The order of the levels of the exponential well

In the continuum in three dimensions, H = −∇² + V(r) (ħ = 1, mass ½), with V(r) = −60e^(−r). A level's label starts with its number of radial nodes plus one. In what order do the lowest levels come, and how short a proof does each step have?

Bounds are rounded outwards (lower ones down, upper ones up), and each staircase's heights away from the curve that it bounds, sometimes with an extra margin. Gaps between levels come from the printed numbers.

At a fixed energy ε, the reduced radial function obeys w″ = Qw, with Q = ℓ(ℓ + 1)/r² + (V − ε). By Sturm's theorem its zeros count the sector's levels below ε, and raising Q can only remove zeros. So a staircase above Q can prove that one level is below ε, and a staircase below Q that the next is above. The table lists consecutive levels from a validated integration, with the running number of states, not counting spin. It then gives the gap to the next level, between the middles of their intervals and relative to the lower one's binding energy, a separating ε, and the fewest steps found for the two staircases, with at most 60 each and round radii.

level | E between | states | gap | ε | steps
1s | −29.77 and −29.76 | 1 | 35% | −25 | 5 + 2
1p | −19.32 and −19.31 | 4 | 26% | −17 | 10 + 8
2s | −14.26 and −14.25 | 5 | 18% | −13 | 18 + 8
1d | −11.75 and −11.74 | 10 | 26% | −10 | 10 + 14
2p | −8.676 and −8.675 | 13 | 29% | −7 | 14 + 7
1f | −6.120 and −6.119 | 20 | 4.2% | – | none found
3s | −5.861 and −5.860 | 21 | 25% | −5.1 | 24 + 20
2d | −4.419 and −4.418 | 26 | 35% | −3.6 | 20 + 23
3p | −2.876 and −2.875 | 29 | – | – | –

Two of these pairs of staircases are written out below. On a step of height ±k², let a be k times its length. Then y = w′/w becomes k(y + k tanh a)/(k + y tanh a) for +k², and k(y − k tan a)/(k + y tan a) for −k². w starts at zero, and the last step adds a zero if it's entered with y < −k. A wall is an infinitely high step, which starts w at zero or ends the count. Each row gives the radius where a step ends, its height (proved in interval arithmetic), a, the new y and the zeros so far. The proof itself uses unrounded a and y.

For 2s < −13, Q = 13 − 60e^(−r), and a staircase above Q must give at least two zeros:
r | height | a | y | zeros
0.18 | −37.1 | 1.096 | 3.128 | 0
0.25 | −33.7 | 0.4064 | 0.5114 | 0
0.31 | −31 | 0.3341 | −1.377 | 0
0.39 | −27.6 | 0.4203 | −4.219 | 0
0.49 | −23.7 | 0.4868 | −12.56 | 0
0.8 | −13.9 | 1.156 | 3.164 | 1
0.89 | −11.6 | 0.3065 | 1.612 | 1
0.98 | −9.5 | 0.2774 | 0.6390 | 1
1.05 | −7.9 | 0.1967 | 0.07535 | 1
1.1 | −6.9 | 0.1313 | −0.2706 | 1
1.2 | −5 | 0.2236 | −0.8012 | 1
1.3 | −3.3 | 0.1817 | −1.235 | 1
1.4 | −1.7 | 0.1304 | −1.605 | 1
1.5 | −0.3 | 0.05477 | −1.948 | 1
1.65 | 1.5 | 0.1837 | −2.427 | 1
1.95 | 4.5 | 0.6364 | −3.463 | 1
3.1 | 10.3 | 3.691 | 3.316 | 2
∞ | 13.1 | – | k ≈ 3.619 | 2

For 1d > −13, Q = 6/r² + 13 − 60e^(−r), and a staircase below Q must give no zeros:
r | height | a | y | zeros
0.33 | 24.96 | 1.649 | 5.380 | 0
0.48 | 1.91 | 0.2073 | 3.153 | 0
0.97 | −4.68 | 1.060 | −0.1964 | 0
1.1 | −3.37 | 0.2386 | −0.6602 | 0
1.25 | −2.02 | 0.2132 | −1.076 | 0
1.45 | −0.36 | 0.1200 | −1.465 | 0
1.8 | 1.77 | 0.4656 | −1.702 | 0
∞ | 4.93 | – | k ≈ 2.220 | 0

For 1d < −10, Q = 6/r² + 10 − 60e^(−r), and a staircase above Q must give at least one zero:
r | height | a | y | zeros
0.24 | wall | – | ∞ | 0
0.38 | 66.97 | 1.146 | 10.02 | 0
0.49 | 10.52 | 0.3568 | 5.410 | 0
0.61 | −1.76 | 0.1592 | 3.141 | 0
0.96 | −6.46 | 0.8896 | 0.002190 | 0
1.15 | −4.46 | 0.4013 | −0.8934 | 0
1.35 | −2.26 | 0.3007 | −1.667 | 0
1.7 | 1.12 | 0.3704 | −2.923 | 0
3 | 7.68 | 3.603 | 2.931 | 1
∞ | 10.08 | – | k ≈ 3.175 | 1

For 2p > −10, Q = 2/r² + 10 − 60e^(−r), and a staircase below Q must give at most one zero:
r | height | a | y | zeros
0.115 | 107.7 | 1.193 | 12.48 | 0
0.18 | 21.6 | 0.3021 | 7.744 | 0
0.24 | −2.5 | 0.09487 | 5.180 | 0
0.31 | −13.2 | 0.2543 | 3.090 | 0
0.94 | −18.5 | 2.710 | 7.583 | 1
1.1 | −11.2 | 0.5355 | 2.388 | 1
1.2 | −8.4 | 0.2898 | 1.223 | 1
1.3 | −6.7 | 0.2588 | 0.4778 | 1
1.4 | −5.2 | 0.2280 | −0.04900 | 1
1.5 | −3.8 | 0.1949 | −0.4360 | 1
1.65 | −2.6 | 0.2419 | −0.8934 | 1
1.85 | −0.8 | 0.1789 | −1.288 | 1
2.15 | 1.1 | 0.3146 | −1.547 | 1
∞ | 3.4 | – | k ≈ 1.844 | 1